The octupole polarizability of a two-scale Coulomb well, in two dimensions

One particle moves in the 2D continuum with H = −½∇² + V and V = −1/(4r) + [3/8 − 1/(4r)]/[1 + (1/2) exp(r/2)]. The positive function ψ = exp(−r) + (1/2) exp(−r/2) solves Hψ = Eψ with E = −1/8, and so is the ground state. For W = r³ cos 3φ, bound α = 2⟨Wψ|(H − E)⁻¹|Wψ⟩/⟨ψ|ψ⟩ from both sides, using only averages in ψ. Bounds are rounded outwards. Widths are taken from the printed bounds; other table entries, intermediate steps and diagnostics use unrounded values.

As an exception, percentages come from the printed numbers.

The density ψ² has ⟨r⁴⟩ = 82445/1836, ⟨r⁵⟩ = 442775/1836, ⟨r⁶⟩ ≈ 1563.18, ⟨r⁷⟩ = 98043785/8262 and ⟨r⁸⟩ ≈ 103095. With u = rψ′/ψ, ⟨u²r⁴⟩ = 5050675/11016, ⟨u²r⁵⟩ = 27321385/8262 and ⟨u²r⁶⟩ ≈ 27720.9, and by parts ⟨2urᵏ⟩ = −(k + 2)⟨rᵏ⟩. The angular factor Y = cos 3φ has mean square 1/2, and −r²∇²Y = 9Y.

For a trial response Fψ, the energy above E is ½⟨|∇F|²⟩, so Hylleraas's principle reads α ≥ ⟨4FW − |∇F|²⟩. With F = f(r)Y this is (1/2)⟨4fr³ − f′² − 9f²/r²⟩. The best multiple of r³ gives Kirkwood's α ≥ (1/2)×(17220035/5508)²/(82445/102) ≈ 6046. Adding r⁴ gives the matrix [808.284, 5064.42; 5064.42, 39079.6] and source v = (17220035/5508, 98043785/4131), so f = 0.3334 r³ + 0.5641 r⁴ and α ≥ (1/2)×14430.7 ≈ 7215.3.

From above, take any flow J that carries the induced charge, −∇·(ψ²J) = 2ψ²W. Then ⟨4FW − |∇F|²⟩ = ⟨|J|² − |J − ∇F|²⟩, so α ≤ ⟨|J|²⟩ (Thomson's principle), with no need for a gap. For J = aY r̂ + br∇Y, any a(r) fixes 9b = 2r⁴ + ra′ + (1 + 2u)a, and α ≤ (1/2)⟨a² + 9b²⟩. A purely angular flow gives α ≤ (2/9)⟨r⁸⟩ = 567845915/24786 ≈ 22910. For a = cr², the bound is (1/18)[412379 − 2×(86100175/5508)c + Bc²], with B = 4×(5050675/11016) − 18×(82445/1836) = 1412330/1377. At c ≈ 15.24 it is α ≤ 9675. Two terms have B = [1025.66, 6474.93; 6474.93, 49919.3] and the source 5v, so a = 1.290 r² + 2.210 r³ and α ≤ 7220.7.

With n terms on each side (powers 3, 4, 5, 6, … in f, and one lower in a):
n | ms | α ≥ | α ≤ | width/α
1 | 2 | 6040 | 9680 | 50%
2 | 3 | 7215.3 | 7220.7 | 0.075%
3 | 4 | 7216.06 | 7216.87 | 0.011%
4 | 9 | 7216.13 | 7216.81 | 0.0094%
6 | 17 | 7216.36 | 7216.48 | 0.0017%
8 | 29 | 7216.3760 | 7216.3804 | 6.1×10⁻⁵%
12 | 70 | 7216.37696 | 7216.37747 | 7.1×10⁻⁶%

Before rounding, the width is exactly ⟨|J − ∇F|²⟩. The flow accounts for 68% of it at n = 1 and 80% at n = 2. Kirkwood's value, 6046.25, is 16% too low. Read backwards with the last row, Unsöld's α ≤ 2⟨W²⟩/Δ limits the gap Δ from E to this channel's spectrum to at most 0.2167, which says less than the continuum's threshold, 1/8 above E.